A particle in a decomino

A · · ·
B C D E
F G H ·
I J · ·

A to J are unit squares. Bound the lowest eigenvalue λ of the continuum −∇² in the lettered region, with ψ = 0 on its walls. Is the five-point finite-difference eigenvalue a bound here?

Bounds are rounded outwards (lower ones down, upper ones up). Gaps and percentages come from the printed bounds.

Enlarging the region lowers λ, so the enclosing 4×4 box gives λ ≥ π²(1/16 + 1/16) ≥ 1.233. Rounding it into a disc of the same area 10 also lowers it (Faber–Krahn), so λ ≥ 2.4048²π/10 ≥ 1.816. Along a wall-to-wall chord of length ℓ, the kinetic energy is at least π²/ℓ² per unit probability. Summed over the axis-parallel chords through a point, 1/ℓ² is 1/16 + 1/16 = 1/8 in B; 1/16 + 1/9 = 25/144 in C and F; 1/9 + 1/9 = 2/9 in G; 1/16 + 1/4 = 5/16 in D and I; 1/9 + 1/4 = 13/36 in H and J; 1/16 + 1 = 17/16 in A and E. So λ ≥ π²/8 ≥ 1.233.

The inscribed 3×2 rectangle BCDFGH gives λ ≤ 13π²/36 ≤ 3.565. A better trial state mixes the normalized ground states of two rectangles, each extended by zero: u₁ on BCDFGH (3×2, level 3.565) and u₂ on BCFGIJ (2×3, level 3.565). Where they overlap, (∫uᵢuⱼ, ∫∇uᵢ·∇uⱼ) is (0.656, 1.44) for u₁u₂. These are rounded to the safe side, and ψ = u₁ + u₂ has ∫ψ² ≥ 3.312 and ∫|∇ψ|² ≤ 10.01, so λ ≤ 3.023.

Hersch's method gives each shared edge its own number p, and adds p∫ψ² over that edge to the energy on one side and −p∫ψ² on the other, which changes nothing in total. Each square then separates into intervals with these Robin coefficients at their ends (∞ at walls), and λ is at least the lowest square's level. The table gives each interval's two coefficients and its ground state, with rounded constants and coordinates measured within the square, and adds up the exact levels, each rounded down.

square | x ends: ground state | y ends: ground state | level ≥
A | (∞, ∞): sin(πx) | (−2.73, ∞): sinh(2.71(1−y)) | 9.869 − 7.321 = 2.548
B | (∞, −0.28): sin(1.37x) | (−0.42, 2.73): sin(0.803(1−y) + 0.29) | 1.874 + 0.644 = 2.518
C | (0.28, 0.57): cos(0.882x − 0.31) | (−0.34, ∞): sin(1.32(1−y)) | 0.777 + 1.738 = 2.515
D | (−0.57, 2.73): sin(0.590(1−x) + 0.21) | (−0.14, ∞): sin(1.48(1−y)) | 0.347 + 2.179 = 2.526
E | (−2.73, ∞): sinh(2.71(1−x)) | (∞, ∞): sin(πy) | −7.321 + 9.869 = 2.548
F | (∞, −0.43): sin(1.24x) | (0.68, 0.42): cos(0.997y − 0.60) | 1.527 + 0.994 = 2.521
G | (0.43, 1.07): cos(1.13x − 0.37) | (1.21, 0.34): cos(1.12y − 0.82) | 1.266 + 1.252 = 2.518
H | (−1.07, ∞): sinh(0.461(1−x)) | (∞, 0.14): sin(1.66y) | −0.213 + 2.739 = 2.526
I | (∞, −0.39): sin(1.27x) | (∞, −0.68): sin(0.949y) | 1.622 + 0.900 = 2.522
J | (0.39, ∞): sin(1.79(1−x)) | (∞, −1.21): sinh(0.811y) | 3.189 − 0.658 = 2.531

Hence λ ≥ 2.515, set by C. Subdividing tightens this. Each row below uses the optimal p on its grid for the lower bound, and Rayleigh–Ritz with piecewise biquadratic functions for the upper one. Graded parts grow as 1:3:5:… from both ends.

parts per side | numbers p | functions | lower | upper | gap/upper | time
1 | 12 | 25 | 2.520 | 2.699 | 6.6% | 6 ms
2 equal | 64 | 129 | 2.584 | 2.675 | 3.4% | 20 ms
4 equal | 288 | 577 | 2.624 | 2.667 | 1.6% | 30 ms
8 equal | 1216 | 2433 | 2.644 | 2.664 | 0.75% | 0.1 s
8 graded | 1216 | 2433 | 2.6522 | 2.6619 | 0.36% | 0.1 s
16 graded | 4992 | 9985 | 2.6588 | 2.6616 | 0.11% | 0.6 s

The certificate's 2.515 closes 83% of the gap between Faber–Krahn's 1.816 and the upper bound 2.6616.

On a box, the five-point Laplacian always underestimates λ. On this region it gives, in floating point:

spacing | inner points | eigenvalue | verdict
1/2 | 25 | 2.6978 | too high
1/3 | 67 | 2.6971 | too high
1/4 | 129 | 2.6910 | too high
1/6 | 313 | 2.6820 | too high
1/8 | 577 | 2.6767 | too high
1/12 | 1345 | 2.6711 | too high
1/16 | 2433 | 2.6683 | too high
1/24 | 5569 | 2.6657 | too high

So it is not a lower bound here.